A gap by homotopy, when a simple bound is too crude: one C=S bond of carbon disulfide with its C–S3 bond stretched to 3.90 Å

Carbon disulfide (CS₂, SMILES S=C=S, with its heavy atoms numbered from the left), with its C–S3 bond stretched from 1.55 to 3.90 Å. Bond lengths in Å: S1–C 1.55. We keep 4 electrons in 4 localized RHF/6-31G orbitals, and freeze the other 34. Filled in the mean field: 1 = σ(S1–C), 2 = π(S1–C). Empty: 3 = π*(S1–C), 4 = σ*(S1–C).
H = Σ h_pq E_pq + ½ Σ (pq|rs) (E_pq E_rs − δ_qr E_ps), where E_pq = a†_p↑ a_q↑ + a†_p↓ a_q↓. It is defined by these rounded integrals, in millihartree, with h_pq = h_qp and (pq|rs) = (qp|rs) = (rs|pq). Any others are small, and are set to zero.
h11 = −2557, h22 = −1739, h33 = −1513, h44 = −1361, h14 = 33, h23 = 41
(11|11) = 695, (11|22) = 446, (11|33) = 477, (11|44) = 567, (22|22) = 416, (22|33) = 388, (22|44) = 412, (33|33) = 496, (33|44) = 448, (44|44) = 516
(12|12) = 46, (13|13) = 25, (14|14) = 124, (23|23) = 106, (24|24) = 22, (34|34) = 30
(11|14) = −57, (11|23) = −42, (22|14) = 18, (22|23) = 29, (33|14) = −79, (33|23) = −83, (44|14) = −46, (44|23) = −27
(12|13) = −15, (12|24) = 11, (12|34) = 31, (13|24) = 16, (13|34) = −18, (14|23) = 87

The aim is a proved window on the lowest singlet level of one symmetry, starting from an operator below H whose levels can be written down. The exact low levels and their states were computed first, by diagonalization. No proof relies on them, but they were used to pose the problem, and help to choose the symmetry, where to start, which bounds to try or keep and when to stop. A ket such as |2ud0⟩ is the normalized, spin-adapted configuration with those occupations n1, n2, …, where u and d are single electrons that raise and lower the running spin by ½ (Condon–Shortley phases, creators in orbital order). Numbers are shown rounded, so 0.00 need not be exactly zero, and bounds are rounded outwards. Any number whose inputs aren't all shown comes from unrounded values, and a list of the lowest or largest may stop within a tie.

Setting up
Every term of H conserves the parity of n2 + n3. E₁ ≤ E₂ ≤ … are the levels of H on the 12 singlet configurations of 4 electrons with n2 + n3 even.
Measure energies from ⟨2200|H|2200⟩ = 2h11 + 2h22 + (11|11) + (22|22) + 4(11|22) − 2(12|12) = −2·2557 − 2·1739 + 695 + 416 + 4·446 − 2·46 = −5789. The mean field of |2200⟩, F_pq = h_pq + Σ_r n_r [(pq|rr) − ½(pr|rq)], has F11 = −1016, F22 = −477, F33 = 86 and F44 = 451, with the rest at most 1 in size.
The lowest diagonal energies:
  |2200⟩ at 0
  ⟨2ud0|H|2ud0⟩ = F33 − F22 − (22|33) + 2(23|23) = 86 + 477 − 388 + 2·106 = 387 (π → π*)
  ⟨2020|H|2020⟩ = 2F33 − 2F22 + (22|22) + (33|33) − 4(22|33) + 2(23|23) = 2·86 + 2·477 + 416 + 496 − 4·388 + 2·106 = 698 (π² → π*²)
  |u20d⟩ at 1148, |2002⟩ at 1184, |udud⟩ at 1294.5

A trial state for E₁
Let ψ be the normalized lowest state in a trial space of selected configurations, with the mean μ (an upper bound), the residual r = (H − μ)ψ and the variance σ² = |r|². Select |2200⟩. Then μ = 0.0 and σ² = 53500. Adding a configuration f, with residual r and Δ = H_ff − μ, should lower μ by the second-order gain √(Δ²/4 + r²) − Δ/2 ≈ r²/Δ. Each addition cancels its share of σ², but brings new residuals.
Candidates to add:
  |2020⟩: r = 106, Δ = 698, gain 16, share 21%
  |uudd⟩ (σ π → π* σ*): r = 123, Δ = 1419.5, gain 11, share 28%
  |udud⟩: r = −103, Δ = 1294.5, gain 8.1, share 20%
  |0202⟩ (σ² → σ*²): r = 124, Δ = 2125, gain 7.2, share 29%
Add |2020⟩, |udud⟩ and |0202⟩, the best three of these for μ. Then μ = −29.8 and σ² = 10500. Choosing by gain gives μ = −28.6, σ² = 17400. Choosing by share gives μ = −28.7, σ² = 11300. If the first level is E and the second is at least β > μ, then ⟨(H − E)(H − β)⟩ ≥ 0 gives Temple's bound E ≥ μ − σ²/(β − μ), whose last term is the loss.

Dropping every square
For any occupations ν, put ρ_pp = n_p − ν_p and, for p < q, ρ_pq = E_pq + E_qp. With a and b running over these pairs, H = c + Σ u_a ρ_a + W, where W = ½ Σ (a|b) ρ_a ρ_b and u_pq = h_pq + Σ_r [ν_r (pq|rr) − ½(pr|rq)]. Any part of W with a positive definite matrix is a sum of squares and can be dropped, as in Onsager's argument.
Take ν from |2200⟩, so that u_pq = F_pq + ½ Σ_r (ν_r − 1)(pr|rq):
  u11 = −1016 + ½(695 + 46 − 25 − 124) = −720
  u22 = −477 + ½(46 + 416 − 106 − 22) = −310
  u33 = 86 + ½(25 + 106 − 496 − 30) = −111.5
  u44 = 451 + ½(124 + 22 − 30 − 516) = 251
  u23 = 1 + ½(−15 + 29 + 83) = 49.5
  u14 = 10
There W has the mean ½ Σ (pq|pq)⟨ρ_pq²⟩ = 25 + 124 + 106 + 22 = 277, so c = −277. The matrix (a|b) is positive definite, by an exact check, so W ≥ 0. That leaves the one-electron operator 1783 + Σ u_pq E_pq. Rotating the orbitals within each symmetry to diagonalize u turns its diagonal into −720.1, −321.7, −99.8 and 251.1. The lowest fillings in this sector:
  2200, one singlet: 1783 − 2·720.1 − 2·321.66 = −300.5
  2110, one singlet: −300.5 + 321.66 − 99.84 = −78.7
  2020, one singlet: −300.5 + 2·321.66 − 2·99.84 = 143.1
  1201, one singlet: −300.5 + 720.1 + 251.1 = 670.7
  2002, one singlet: −300.5 + 2·321.66 + 2·251.1 = 845.0
So E₁ ≥ −301, E₂ ≥ −79, E₃ ≥ 143 and E₄ ≥ 670. With β = −79, which isn't above μ, there's no bound yet.

Putting the squares back gradually
Call that one-electron operator B. As V = H − B ≥ 0, every level of H(s) = B + sV rises with s. So start from a level of B that is high enough, and raise s, so that the level below rises towards it. A lower bound on that level there holds for all larger s, which leaves one level fewer to follow (Goerisch's and Plum's homotopy).
The eigenvalues θ₁ ≤ θ₂ ≤ … of H in a trial space of selected configurations (Ritz values) bound the levels from above. Their unit vectors φ_k, with the largest coefficient positive, have residuals r_k = (H − θ_k)φ_k outside that space. Lehmann's bound is Temple's for m states at once. If level m + 1 is at least β > θ_m, then levels 1 to m are at least the eigenvalues, in order, of the matrix L_kl = θ_k δ_kl − r_k·r_l/√((β − θ_k)(β − θ_l)). For every s, select the 11 configurations with at most three electrons moved from |2200⟩. Each bound is L's top eigenvalue. At each stage, scan all the remaining s up to 1, in steps of 0.02, and take the one with the highest bound plus 15s, which favours long steps. The rows show that s, up to two others near it and the one nearest the estimate. The homotopy was run from each of B's levels 3 to 8, in each of two trial spaces. The run below was picked, among those of at most four stages that raise s at least twice, for a wide gap at a low cost.
At s = 0, θ₃ = 143 belongs to 0.95|2020⟩ + 0.32|2ud0⟩ + …, in which ⟨V⟩ = 443. So it should reach β = 670 near s = 527/443 = 1.19. From the scan:
  s = 0.88: θ₃ = 606.3, L33 = 606.3 − 1923/63.7 = 576.1, level 3 ≥ 576
  s = 0.92: θ₃ = 628.0, L33 = 628.0 − 1843/42.0 = 584.1, the other entries lift the top eigenvalue to 585.0, level 3 ≥ 585
  s = 0.94: θ₃ = 638.8, L33 = 638.8 − 1800/31.2 = 581.1, the other entries lift the top eigenvalue to 582.4, level 3 ≥ 582
  s = 1: θ₃ = 671.1, too far
Take s = 0.92, so E₃ ≥ 585.
At s = 0.92, θ₂ = 273 belongs to 0.93|2ud0⟩ + 0.29|2020⟩ + …, in which ⟨V⟩ = 283. So it should reach β = 585 near s = 0.92 + 312/283 = 2.02. From the scan:
  s = 0.96: θ₂ = 284.0, L22 = 284.05 − 2640/301 = 275.3, level 2 ≥ 275
  s = 1: θ₂ = 295.2, L22 = 295.2 − 2980/290 = 284.9, level 2 ≥ 284
Take s = 1, so E₂ ≥ 284.

Closing the window on E₁
With β = 284, E₁ ≥ −29.8 − 10520/314 = −63.4. From here, aim for a window of at most 1 on E₁.

Improving the trial state for E₁
The largest |r| are 80 on |uudd⟩, 39 on |u02d⟩ and 31 on |0022⟩. Totals above each cut:
  above 30: three configurations, gain 5.6, share 85%
  above 20: four configurations, gain 7.7, share 93%
  above 10: six configurations, gain 8.2, share 99.99%
  above 0.1: eight configurations, gain 8.2, share 100%
This step's goal is to bring the window on E₁ below 0.92. Of the cuts on |r| that were tried (50, 30, 20 and 10), take the highest that meets the goal. Add all above 10, and then any whose new residuals are above it, which takes the trial space from four to 11 configurations. Then μ = −38.898 and σ² = 31.4. So E₁ ≥ −38.898 − 31.4/323 = −38.996.

Result
So E₁ lies in [−38.996, −38.898], a window of 0.098. Diagonalization gives E₁ = −38.9109 and E₂ = 294 (computed).

A second case: 4 electrons in 4 orbitals of carbon disulfide with its C–S3 bond stretched to 3.20 Å

Carbon disulfide (CS₂, SMILES S=C=S, with its heavy atoms numbered from the left), with its C–S3 bond stretched from 1.55 to 3.20 Å. It lies along z. Bond lengths in Å: S1–C 1.55. We keep 4 electrons in 4 localized RHF/6-31G orbitals, and freeze the other 34. Filled in the mean field: 1 = sp(C), 2 = πy(S1–C). Empty: 3 = πy*(S1–C), 4 = pz(S3).
Now H has these integrals:
h11 = −1845, h22 = −1516, h33 = −1490, h44 = −704, h14 = 104, h23 = 205
(11|11) = 637, (11|22) = 318, (11|33) = 484, (11|44) = 212, (22|22) = 417, (22|33) = 390, (22|44) = 131, (33|33) = 494, (33|44) = 163, (44|44) = 473
(12|12) = 20, (13|13) = 73, (14|14) = 12, (23|23) = 107, (34|34) = 1
(11|14) = −58, (11|23) = −135, (22|14) = −24, (22|23) = 28, (33|14) = −44, (33|23) = −83, (44|14) = 27, (44|23) = −29
(12|13) = −37, (12|24) = −2, (12|34) = 5, (13|24) = 4, (13|34) = −9, (14|23) = 15, (24|34) = −1

The aim is a proved window on the lowest singlet level of one symmetry, starting from an operator below H whose levels can be written down. Again the exact levels and states were used to pose the problem, and help to choose the symmetry, where to start, which bounds to try or keep and when to stop.

Setting up
Every term of H conserves the parity of n2 + n3. E₁ ≤ E₂ ≤ … are the levels of H on the 12 singlet configurations of 4 electrons with n2 + n3 even.
Measure energies from ⟨2200|H|2200⟩ = 2h11 + 2h22 + (11|11) + (22|22) + 4(11|22) − 2(12|12) = −2·1845 − 2·1516 + 637 + 417 + 4·318 − 2·20 = −4436. The mean field of |2200⟩ has F11 = −592, F22 = −483, F33 = 78 and F44 = −30.
The lowest diagonal energies:
  |2200⟩ at 0
  ⟨u20d|H|u20d⟩ = F44 − F11 − (11|44) + 2(14|14) = −30 + 592 − 212 + 2·12 = 374 (sp(C) → pz(S3))
  ⟨2ud0|H|2ud0⟩ = F33 − F22 − (22|33) + 2(23|23) = 78 + 483 − 390 + 2·107 = 385 (πy → πy*)
  |udud⟩ at 504, |uudd⟩ at 654, |0220⟩ at 681

A trial state for E₁
Select |2200⟩. Then μ = 0.0 and σ² = 17600.
Candidates to add:
  |2020⟩ (πy² → πy*²): r = 107, Δ = 687, gain 16, share 65%
  |uudd⟩: r = 19, Δ = 654, gain 0.55, share 2%
  |udud⟩: r = −19, Δ = 504, gain 0.72, share 2%
  |0220⟩ (sp(C)² → πy*²): r = 73, Δ = 681, gain 7.7, share 30%
Add |2020⟩ and |0220⟩, the best two of these for μ. Then μ = −23.09 and σ² = 1100.

Dropping every square
Take ν from |2200⟩, so that u_pq = F_pq + ½ Σ_r (ν_r − 1)(pr|rq):
  u11 = −592 + ½(637 + 20 − 73 − 12) = −306
  u22 = −483 + ½(20 + 417 − 107) = −318
  u33 = 78 + ½(73 + 107 − 494 − 1) = −79.5
  u44 = −30 + ½(12 − 1 − 473) = −261
  u14 = 0 + ½(−58 − 2 + 9 − 27) = −39
  u23 = 0 + ½(−37 + 28 + 83 + 1) = 37.5
There W has the mean ½ Σ (pq|pq)⟨ρ_pq²⟩ = 73 + 12 + 107 = 192, so c = −192. The rounded matrix (a|b) is positive definite, by an exact check, once 1 is added to each (pq|pq) with p < q. As ρ_pq² ≤ 4, this shows that W ≥ −½·1·4·6 = −12. That leaves the one-electron operator 1044 + Σ u_pq E_pq. Rotating the orbitals within each symmetry to diagonalize u turns its diagonal into −328.5, −323.8, −73.7 and −238.5. The lowest fillings in this sector:
  2200, one singlet: 1044 − 2·328.5 − 2·323.8 = −260.6
  1201, one singlet: −260.56 + 328.52 − 238.5 = −170.5
  2002, one singlet: −260.6 + 2·323.8 − 2·238.5 = −90.0
  0202, one singlet: −260.6 + 2·328.52 − 2·238.48 = −80.5
  2110, one singlet: −260.6 + 323.8 − 73.7 = −10.5
  1111, two singlets: −260.6 + 328.5 + 323.8 − 73.7 − 238.5 = 79.5
  0112, one singlet: −260.6 + 2·328.5 + 323.8 − 73.7 − 2·238.5 = 169.5
So E₁ ≥ −261, E₂ ≥ −171, E₅ ≥ −11 and E₆ ≥ 79. With β = −171, which isn't above μ, there's no bound yet.

Putting the squares back gradually
For every s, select the 11 configurations with at most three electrons moved from |2200⟩. The homotopy was run from each of B's levels 3 to 8, in each of two trial spaces. The run below was picked, among those of at most four stages that raise s at least twice, for a wide gap at a low cost. A run with more stages reached β = 35 (computed).
At s = 0, θ₅ = −10 belongs to 0.73|2ud0⟩ + 0.50|uudd⟩ + …, in which ⟨V⟩ = 616. So it should reach β = 79 near s = 89/616 = 0.14. From the scan:
  s = 0: θ₅ = −9.6, L55 = −9.6 − 340/88.6 = −13.4, level 5 ≥ −14
  s = 0.1: θ₅ = 46.9, L55 = 46.9 − 18.4/32.1 = 46.3, level 5 ≥ 46
  s = 0.12: θ₅ = 74.1, L55 = 74.11 − 80.2/4.89 = 57.7, the other entries lift the top eigenvalue to 62.7, level 5 ≥ 62
  s = 0.14: θ₅ = 101.6, too far
Take s = 0.12, so E₅ ≥ 62.
At s = 0.12, θ₄ = 55 belongs to 0.73|2ud0⟩ + 0.52|0202⟩ + …, in which ⟨V⟩ = 717. So it should reach β = 62 near s = 0.12 + 7/717 = 0.13. From the scan:
  s = 0.12: θ₄ = 54.9, L44 = 54.945 − 12.7/7.055 = 53.1, the other entries lift the top eigenvalue to 54.6, level 4 ≥ 54
  s = 0.16: θ₄ = 104.7, too far
Take s = 0.12, so E₄ ≥ 54. There θ₃ = 52.4 leaves no room for another step, but the same matrix gives E₃ ≥ 40.
At s = 0.12, θ₂ = −94 belongs to 0.84|u20d⟩ − 0.45|2200⟩ + …, in which ⟨V⟩ = 509. So it should reach β = 40 near s = 0.12 + 134/509 = 0.38. From the scan:
  s = 0.28: θ₂ = −20.1, L22 = −20.06 − 3.31/60.1 = −20.1, level 2 ≥ −21
  s = 0.32: θ₂ = −2.8, L22 = −2.81 − 6.03/42.8 = −3.0, level 2 ≥ −3
  s = 0.38: θ₂ = 22.7, L22 = 22.7 − 14.0/17.3 = 21.9, level 2 ≥ 21
  s = 0.4: θ₂ = 31.1, L22 = 31.08 − 18.0/8.92 = 29.1, level 2 ≥ 29
Take s = 0.4, so E₂ ≥ 29.

Closing the window on E₁
With β = 29, E₁ ≥ −23.09 − 1096/52.1 = −44.2. From here, aim for a window of at most 2 on E₁.

Improving the trial state for E₁
The largest |r| are 19 on |udud⟩, 18 on |2ud0⟩ and 16 on |uudd⟩. This step's goal is to bring the window on E₁ below 1.8. Of the cuts on |r| that were tried (10 and 5), take the highest that meets the goal. Add all above 5, and then any whose new residuals are above it, which takes the trial space from three to 10 configurations. Then μ = −25.31 and σ² = 22.2. So E₁ ≥ −25.315 − 22.2/54.3 = −25.73.

Result
So E₁ lies in [−25.73, −25.31], a window of 0.42. Diagonalization gives E₁ = −25.328 and E₂ = 261 (computed).